Anharmonic zero-point energy of thionyl chloride

In dimensionless normal coordinates q ∈ ℝ⁶, without rotational and Coriolis terms, model thionyl chloride (SMILES O=S(Cl)Cl) by H = Σωᵢ(pᵢ² + qᵢ²)/2 + V₃ + V₄ + 0.08Σqᵢ⁶, with pᵢ = −i∂ᵢ. In cm⁻¹, ω₁ = 1270 (O–S stretch), ω₂ = 485 (mixed), ω₃ = 440 (S–Cl stretch), ω₄ = 333 (bend), ω₅ = 276 (mixed) and ω₆ = 180 (bend), and

V₃ = −70q₁³ + 21q₁q₂² − 40q₁q₂q₄ + 30q₁q₃² + 58q₁q₃q₅ + 16q₁q₄² + 26q₁q₅² − 8.8q₂³ − 12q₂²q₄ − 35q₂q₃² + 28q₂q₃q₅ − 15q₃²q₄ − 6.2q₄³ − 21q₄q₅² − 5.3q₆³,
V₄ = 4.7q₁⁴ − 5.7q₁²q₂² − 6.9(q₁²q₃² + q₁²q₅²) − 4.5q₁²q₄² + 0.17q₂⁴ + 2.7q₂²q₃² + 1.3(q₂²q₄² + q₄²q₅²) + 0.81q₂²q₅² − 0.5q₂²q₆² + 0.63q₃⁴ + 1.1q₃²q₄² + 3.1q₃²q₅² − 0.95q₃²q₆² + 0.2q₄⁴ + 0.42q₅⁴ + 0.25q₆⁴.

These are the leading terms, rounded, of a fit to B3LYP/def2-TZVPP gradients, and the sextic wall is added by hand. Bound the lowest eigenvalue E. All claims are about this model, not about experiment.

Bounds, including any figure marked "at least", are rounded outwards (lower ones down, upper ones up), and the threshold for t is rounded up. Widths and percentages come from the printed numbers.

The wall is needed. Without it, the potential along q = t(1, 1, 0, 0, 0, 0) is 877.5t² − 57.8t³ − 0.83t⁴, negative beyond t = 12.9, so a wave packet moved out there has arbitrarily low energy.

The harmonic ground state has energy 1492, plus ¾(4.7 + 0.17 + 0.63 + 0.2 + 0.42 + 0.25) + ¼(−5.7 − 13.8 − 4.5 + 2.7 + 2.6 + 0.81 − 0.5 + 1.1 + 3.1 − 0.95) = 0.9925 from V₄ and 0.9 from the wall. So E ≤ 1493.8925. At second order, V₃'s mean slopes lower this by 58.5²/2540 + 30.7²/970 + 33.3²/666 + 7.95²/360 = 4.15954, and its three-quantum states by 2.16409 (0.96457 from q₁³). The result, 1487.56887, is no bound.

For polynomials Wᵢ(q), ‖(∂ᵢ + Wᵢ)ψ‖² ≥ 0 says that pᵢ² ≥ ∂ᵢWᵢ − Wᵢ². So E ≥ L if the potential plus Σωᵢ(∂ᵢWᵢ − Wᵢ²)/2 − L is a sum of squares. A semidefinite program finds W and Gram matrices of sizes 50 and 34, which are then made exact and checked. The slack is the distance from L to the best upper bound, 1487.566, relative to the 6.33 by which the harmonic state lies above that.

terms in Wᵢ | coefficients | L | slack | time
linear | 24 | 999.6 | 7710% | 1.3 s
linear, and qᵢ², qᵢ³ | 34 | 1350.0 | 2170% | 900 ms
any quadratic (without qᵢ³) | 92 | 1420.7 | 1060% | 1.1 s
cubic in qᵢ and one other mode | 132 | 1440.5 | 744% | 1.3 s
any cubic | 268 | 1486.98 | 9.3% | 3.1 s

Ritz's method gives E ≤ 1489.74 with up to 2 quanta (28 states), 1487.575 with up to 4 quanta (210 states), 1487.567 with up to 6 quanta (924 states) and 1487.566 with up to 10 quanta (8008 states).

The last certificate's largest terms are

W₁ ≈ 0.997q₁ − 0.055q₁² − 0.041 + 0.029q₃q₅
W₂ ≈ 0.999q₂ − 0.04 − 0.026q₃² + 0.024q₃q₅
W₃ ≈ 0.999q₃ − 0.051q₂q₃ + 0.033q₁q₅ + 0.028q₁q₃
W₄ ≈ 1.001q₄ − 0.071 − 0.024q₅² + 0.019q₁q₄
W₅ ≈ 0.998q₅ − 0.047q₄q₅ + 0.035q₁q₅ + 0.026q₁q₃
W₆ ≈ 1.001q₆ − 0.03 − 0.029q₆² − 0.005q₃²q₆

To first order, −70q₁³ calls for 3·(−70)/3810 = −0.055 as the coefficient of q₁² in W₁; the optimum has −0.055. The dual program is a relaxation: it minimizes the energy over moments of q that obey just these inequalities. The next table gives the fall in L when one Wᵢ alone is kept linear, and uncertified moments for linear W / cubic W / the best Ritz state.

mode | loss | ⟨q⟩ | ⟨q²⟩ | ⟨q⁴⟩
1 (1270) | 140 | 0.015 / 0.047 / 0.047 | 0.874 / 0.509 / 0.509 | 31.07 / 0.77 / 0.78
2 (485) | 9.6 | 0.050 / 0.064 / 0.064 | 0.807 / 0.508 / 0.507 | 18.62 / 0.78 / 0.77
3 (440) | 2.4 | 0 | 0.866 / 0.504 / 0.503 | 23.44 / 0.77 / 0.76
4 (333) | 5.3 | 0.069 / 0.101 / 0.100 | 0.717 / 0.513 / 0.512 | 18.33 / 0.79 / 0.79
5 (276) | 0.46 | 0 | 0.821 / 0.504 / 0.503 | 25.48 / 0.77 / 0.76
6 (180) | 4.1 | 0.020 / 0.044 / 0.044 | 0.527 / 0.503 / 0.502 | 5.27 / 0.76 / 0.76

Of the first row's slack, the second row (one-mode terms) removes 72%, and the fourth (those and pairs of modes) 90%. For this model of thionyl chloride, 1486.98 ≤ E ≤ 1487.566, a width of 0.039% of E. The harmonic value 1492 is too high by at least 4.4, and the second-order one is too high by at least 0.0028. With the wall raised from 0.08, the same methods give [1488.1, 1489.5] (width 1.4) at 0.24 and [1492.0, 1495.6] (width 3.6) at 0.8.

Gaps and ratios use the printed bounds unless stated. Intermediate decimals and uncertified values are each rounded from full precision, but the second-order result uses the printed terms. The final lower bound is the row 'any cubic', and needs its whole certificate, not just the terms printed.